One electron on the bare nuclei of pyridine

The 11 nuclei of C₅H₅N are fixed by this idealized Z-matrix, in bohr and degrees:
C1
C2 C1 2.63
C3 C2 2.62 C1 118
N4 C3 2.55 C2 124 C1 0
C5 N4 2.55 C3 116.5 C2 0
C6 C5 2.62 N4 124 C3 0
H7 C1 2.05 C2 120.5 C3 180
H8 C2 2.05 C1 121 C6 180
H9 C3 2.05 C2 121 C1 180
H10 C5 2.05 N4 115 C3 180
H11 C6 2.05 C1 121 C2 180
One nonrelativistic electron in ℝ³ has H = −½Δ − Σ Zᵢ/rᵢ in atomic units. We enclose the deepest levels of this ion, C₅H₅N⁴¹⁺.

Bounds are rounded outwards (lower ones down, upper ones up). Percentages come from the printed numbers.

Near a nucleus Z, the other 10 attract by Φ + U₁ + U₂ + …, where the multipole Uₗ has the angular mean square (Mₗrˡ)²/(2l+1), so M₁ is the field. Its 1s level should be near e = −Z²/2 − Φ. Distances are shown rounded, but all sums use them unrounded.
C1: Φ = 2×6/2.63 + 2×6/4.50 + 7/5.28 + 1/2.05 + 2×1/4.08 + 2×1/6.38 ≈ 9.846, so e ≈ −27.846. The fields, 0.87 from C6, 0.87 from C2, 0.30 from C5, 0.30 from C3 and 6 more, combine to M₁ = 1.46; M₂ = 0.507 and M₃ = 0.245.
C2: Φ = 6/2.63 + 6/2.62 + 7/4.56 + 6/5.15 + 6/4.54 + 2×1/4.07 + 1/2.05 + 1/7.20 + 1/6.42 ≈ 9.863, so e ≈ −27.863. The fields, 0.87 from C3, 0.87 from C1, 0.34 from N4, 0.29 from C6 and 6 more, combine to M₁ = 1.48; M₂ = 0.508 and M₃ = 0.249.
C3: Φ = 6/4.50 + 6/2.62 + 7/2.55 + 6/4.34 + 6/5.15 + 1/6.38 + 1/4.07 + 1/2.05 + 1/6.15 + 1/7.20 ≈ 10.107, so e ≈ −28.107. The fields, 1.1 from N4, 0.87 from C2, 0.32 from C5, 0.30 from C1 and 6 more, combine to M₁ = 1.50; M₂ = 0.572 and M₃ = 0.280.
N4: Φ = 6/5.28 + 2×6/4.56 + 2×6/2.55 + 1/7.33 + 2×1/6.40 + 2×1/3.89 ≈ 9.433, so e ≈ −33.933. The fields, 0.92 from C3, 0.92 from C5, 0.29 from C2, 0.29 from C6 and 6 more, combine to M₁ = 1.75; M₂ = 0.514 and M₃ = 0.245.
C5: Φ = 6/4.50 + 6/5.15 + 6/4.34 + 7/2.55 + 6/2.62 + 1/6.37 + 1/7.20 + 1/6.15 + 1/2.05 + 1/4.07 ≈ 10.108, so e ≈ −28.108. The fields, 1.1 from N4, 0.87 from C6, 0.32 from C3, 0.30 from C1 and 6 more, combine to M₁ = 1.50; M₂ = 0.572 and M₃ = 0.280.
C6: Φ = 6/2.63 + 6/4.54 + 6/5.15 + 7/4.56 + 6/2.62 + 1/4.06 + 1/6.42 + 1/7.20 + 1/4.07 + 1/2.05 ≈ 9.865, so e ≈ −27.865. The fields, 0.87 from C5, 0.87 from C1, 0.34 from N4, 0.29 from C2 and 6 more, combine to M₁ = 1.48; M₂ = 0.508 and M₃ = 0.249.

Cutting space into disjoint balls and their exterior, with Neumann conditions, lowers every level. For a nucleus alone in a ball of radius d, the slopes of hydrogen's regular s and p solutions at Zd give floors, in units of Z²: N (d = 0.8) has its first two levels above −0.503×49 and −0.181×49; C (d = 0.9) has its first two levels above −0.504×36 and −0.183×36; H (d = 0.6) has no level under −2.557. In N4's ball the others attract by at most Σ Z/(distance − 0.8) ≈ 6/4.48 + 2×6/3.76 + 2×6/1.75 + 1/6.53 + 2×1/5.60 + 2×1/3.09, which rounds up to 12.6. The exterior's potential is harmonic, so it is lowest on some ball's surface. For each ball, here are that attraction, the floors under its first two levels, and the floor under the potential on its surface.
ball | others | first | second | surface
C1, C2, C6 | 13.8 | −32.0 | −20.4 | −20.5
C3, C5 | 14.3 | −32.5 | −20.9 | −21.0
N4 | 12.6 | −37.3 | −21.5 | −21.4
H9 (the worst H) | 11.7 | −14.3 | – | −13.4
So at most 6 levels lie under ρ = −21.5, set by N4's second level, and the ground energy is at least −37.3, against −882 for the united atom.

With that count, Temple's lower bound lies about σ²/(−21.5 − e) under the energy of a trial function with variance σ². A plain 1s has σ² ≈ M₁²/Z² + 9M₂²/2Z⁴ + 45M₃²/Z⁶. The factor 1 + Σ Uₗ(1/(lZ²) + r/((l+1)Z)), over l ≤ L, cancels those multipoles and gains about 9M₁²/4Z⁴ + 15M₂²/2Z⁶ + 525M₃²/8Z⁸.
C1: σ² ≈ 1.46²/36 + 0.507²/288 + 0.245²/1037 ≈ 0.060, and with every remainder bounded it is at most 0.061, costing 0.061/6.35 = 0.0096. Polarizing gains 0.0037 + 4.1×10⁻⁵ + 2.3×10⁻⁶, and leaves σ² ≤ 0.0013, 0.00020, 0.00013 for L = 1, 2, 3.
C2: σ² ≈ 1.48²/36 + 0.508²/288 + 0.249²/1037 ≈ 0.062, and with every remainder bounded it is at most 0.062, costing 0.062/6.36 = 0.0097. Polarizing gains 0.0038 + 4.1×10⁻⁵ + 2.4×10⁻⁶, and leaves σ² ≤ 0.0013, 0.00021, 0.00013 for L = 1, 2, 3.
C3: σ² ≈ 1.50²/36 + 0.572²/288 + 0.280²/1037 ≈ 0.064, and with every remainder bounded it is at most 0.065, costing 0.065/6.61 = 0.0098. Polarizing gains 0.0039 + 5.3×10⁻⁵ + 3.1×10⁻⁶, and leaves σ² ≤ 0.0016, 0.00025, 0.00015 for L = 1, 2, 3.
N4: σ² ≈ 1.75²/49 + 0.514²/534 + 0.245²/2614 ≈ 0.063, and with every remainder bounded it is at most 0.064, costing 0.064/12.4 = 0.0052. Polarizing gains 0.0029 + 1.7×10⁻⁵ + 6.8×10⁻⁷, and leaves σ² ≤ 0.00062, 9.5×10⁻⁵, 6.4×10⁻⁵ for L = 1, 2, 3.
C5: σ² ≈ 1.50²/36 + 0.572²/288 + 0.280²/1037 ≈ 0.064, and with every remainder bounded it is at most 0.065, costing 0.065/6.61 = 0.0098. Polarizing gains 0.0039 + 5.3×10⁻⁵ + 3.1×10⁻⁶, and leaves σ² ≤ 0.0016, 0.00025, 0.00015 for L = 1, 2, 3.
C6: σ² ≈ 1.48²/36 + 0.508²/288 + 0.249²/1037 ≈ 0.062, and with every remainder bounded it is at most 0.062, costing 0.062/6.37 = 0.0097. Polarizing gains 0.0038 + 4.1×10⁻⁵ + 2.4×10⁻⁶, and leaves σ² ≤ 0.0013, 0.00021, 0.00013 for L = 1, 2, 3.

Lehmann's method treats the 6 functions together: if (H−λ)(H−ρ) is negative on the span of m of them, m levels lie between λ and ρ. Terms between sites are bounded by Cauchy–Schwarz. This and Ritz's upper bounds take 0.8 s of interval arithmetic. The table has each level's enclosure without polarization, its widths before rounding as L grows, and the best enclosure.
level | near | L=0 | widths at L=1, 2, 3 | best | width/Φ
1 | N4 | [−33.9380, −33.9328] | 5×10⁻⁵, 7×10⁻⁶, 4×10⁻⁶ | [−33.935756, −33.935750] | 6×10⁻⁵%
2 | C5 | [−28.1177, −28.1078] | 0.0002, 4×10⁻⁵, 3×10⁻⁵ | [−28.11185, −28.11182] | 0.0003%
3 | C3 | [−28.1173, −28.1074] | 0.0002, 4×10⁻⁵, 3×10⁻⁵ | [−28.11150, −28.11146] | 0.0004%
4 | C6 | [−27.8748, −27.8648] | 0.0003, 9×10⁻⁵, 8×10⁻⁵ | [−27.86881, −27.86872] | 0.0009%
5 | C2 | [−27.8732, −27.8632] | 0.0003, 9×10⁻⁵, 8×10⁻⁵ | [−27.86722, −27.86713] | 0.0009%
6 | C1 | [−27.8556, −27.8458] | 0.0003, 0.0001, 0.0001 | [−27.8498, −27.8496] | 0.002%

Only the rounding of the Z-matrix makes Φ differ within {C2, C6} and {C3, C5}, which symmetry would make equivalent. The C levels spread over at least 0.262, from C5 up to C1. To more digits C5's e is in [−28.1078448, −28.1078447], so level 2 lies between 0.00397 and 0.00401 below it. The balls' −37.3 was 9.9% too low.